TM gap above band 3 of a square photonic crystal of round rods, with plane group p4mm

Light in the plane of an infinite crystal obeys −∇²E = (2πν)² εE, for the field perpendicular to the plane, where ν is 1 over the vacuum wavelength. The cell is spanned by perpendicular vectors of length 1. With centres in fractional coordinates, ε = 9 in a disc of radius 0.26 centred at (1/2, 1/2); and ε = 1 elsewhere. Bound max ν₃(k) and min ν₄(k) over the Brillouin zone.

Bounds, including that on |k|, are rounded outwards (lower ones down, upper ones up). So are the percentages that bound gap/midgap, which come from the printed bounds on ν.

Wave vectors are listed in the reciprocal basis, so exp(2πi G·r) is periodic for integers G = (h, j), and |G|² = h² + j². The discs fill f = π×0.26² ≈ 0.2124 of the cell. So ε has mean 2.699 and Fourier coefficients 8 × f F S, where F = 2J₁(x)/x at x = 2π|G| × radius, and S is the mean of exp(−2πi G·r) over the centres. These are the first few, with each entry calculated from unrounded values:

G | G² | x | F | S | coefficient
(1, 0) | 1 | 1.63 | 0.702 | −1 | −1.192
(1, 1) | 2 | 2.31 | 0.466 | 1 | 0.791
(2, 0) | 4 | 3.27 | 0.143 | 1 | 0.243
(2, 1) | 5 | 3.65 | 0.040 | −1 | −0.068
(2, 2) | 8 | 4.62 | −0.113 | 1 | −0.192
(3, 0) | 9 | 4.90 | −0.128 | −1 | 0.218
(3, 1) | 10 | 5.17 | −0.132 | 1 | −0.225

Write [g] for a function's matrix in the kept plane waves. Ritz's method, with [ε], gives upper bounds. By Cauchy–Schwarz, multiplication by a positive g is at least the operator that is [1/g]⁻¹ on those waves and 0 on the rest. Apply that to g = c − ε, with a constant c > 9. The omitted waves then decouple and see ε = c. So replacing [ε] by c − [1/g]⁻¹ gives lower bounds, so long as each omitted wave has |k + G|² ≥ cν².

Symmetry and time reversal leave 1/8 of the zone, a triangle with corners Γ = (0, 0), X = (1/2, 0) and M = (1/2, 1/2). There |k| ≤ 0.708, so c = (least omitted |G| − 0.708)²/0.76², rounded down, serves up to ν = 0.76. Where a coarse search puts the edges:

waves | next G² | c | ν₃ at X | ν₄ at Γ | time
13 | 5 | 4.04 | ≤ 0.556, no lower bound | ≤ 0.592, no lower bound | 4 ms
45 | 16 | 18.7 | [0.505, 0.520] | [0.5757, 0.5782] | 10 ms
137 | 45 | 62.3 | [0.5163, 0.5179] | [0.57773, 0.57798] | 40 ms
349 | 113 | 170 | [0.51740, 0.51774] | [0.577895, 0.577944] | 0.3 s

With 349 waves, the symmetry points and corners have:

k | vacuum ν² | ν₃ | ν₄
Γ | 0, 1 (×4) | [0.510, 0.511] | [0.577, 0.578]
X | 1/4 (×2), 5/4 (×4) | [0.517, 0.518] | [0.698, 0.700]
M | 1/2 (×4) | [0.446, 0.447] | [0.634, 0.635]

The quadratic form is convex in k. So on a triangle, the top Ritz value in the centre's three lowest states is greatest at a corner, and bounds ν₃ from above. Five triangles give ν₃ ≤ 0.5337:

corners | its ν there
Γ, (1/4, 0), (1/4, 1/4) | 0.5337, 0.5255, 0.4935
(1/4, 0), X, (1/4, 1/4) | 0.5216, 0.5333, 0.4988
(1/4, 1/4), (3/8, 1/8), (1/2, 1/4) | 0.4867, 0.5081, 0.4896
(1/4, 1/4), (1/2, 1/4), M | 0.4855, 0.4894, 0.4745
(3/8, 1/8), X, (1/2, 1/4) | 0.5071, 0.5309, 0.4899

For ν₄, take the lower-bound form, replace it by its tangent in k at the centre, and add a large penalty, of rank three, on its own three lowest states there. The least eigenvalue is then at most ν₄², and concave in k, so it's least at a corner. Five triangles give ν₄ ≥ 0.5663:

corners | its ν there
Γ, (1/8, 0), (1/8, 1/8) | 0.5663, 0.5951, 0.6088
(1/8, 0), (1/4, 0), (1/8, 1/8) | 0.5965, 0.6317, 0.6069
(1/8, 1/8), (1/4, 0), (1/4, 1/4) | 0.6121, 0.6202, 0.6586
(1/4, 0), X, (1/4, 1/4) | 0.6284, 0.6813, 0.6401
(1/4, 1/4), X, M | 0.6487, 0.6562, 0.5708

Now bisect the worst cell repeatedly, each half keeping its parent's bound if that is better.

triangles | max ν₃ ≤ | min ν₄ ≥ | gap/midgap ≥ | time
1 + 1 | 0.5633 | 0.4872 | not proved | 0.1 s
5 + 5 | 0.5337 | 0.5663 | 5.9% | 0.7 s
20 + 20 | 0.5192 | 0.5778 | 10.6% | 2.8 s
80 + 20 | 0.5178 | 0.5778 | 10.9% | 4.7 s

So 0.5178 < ν < 0.5778 has no TM mode. Conversely ν₃ ≥ 0.5174 at X and ν₄ ≤ 0.577944 at Γ, which encloses both edges and limits the ratio to 11.1%. Before rounding, the cutoff's uncertainty in those two levels makes up nearly all of the enclosures' combined width. Those two Ritz states hold 93% and 48% of their electric energy where ε = 9.

With 145 waves and other sizes:

radius | max ν₃ | min ν₄
0.215 | [0.594, 0.599] | [0.587, 0.591]
0.245 | [0.538, 0.542] | [0.579, 0.580]
0.275 | [0.495, 0.498] | [0.573, 0.575]
0.305 | [0.461, 0.464] | [0.558, 0.560]

Raising ε anywhere lowers every frequency, so 0.542 < ν < 0.573 stays free of TM modes even if each radius errs independently by up to 0.015.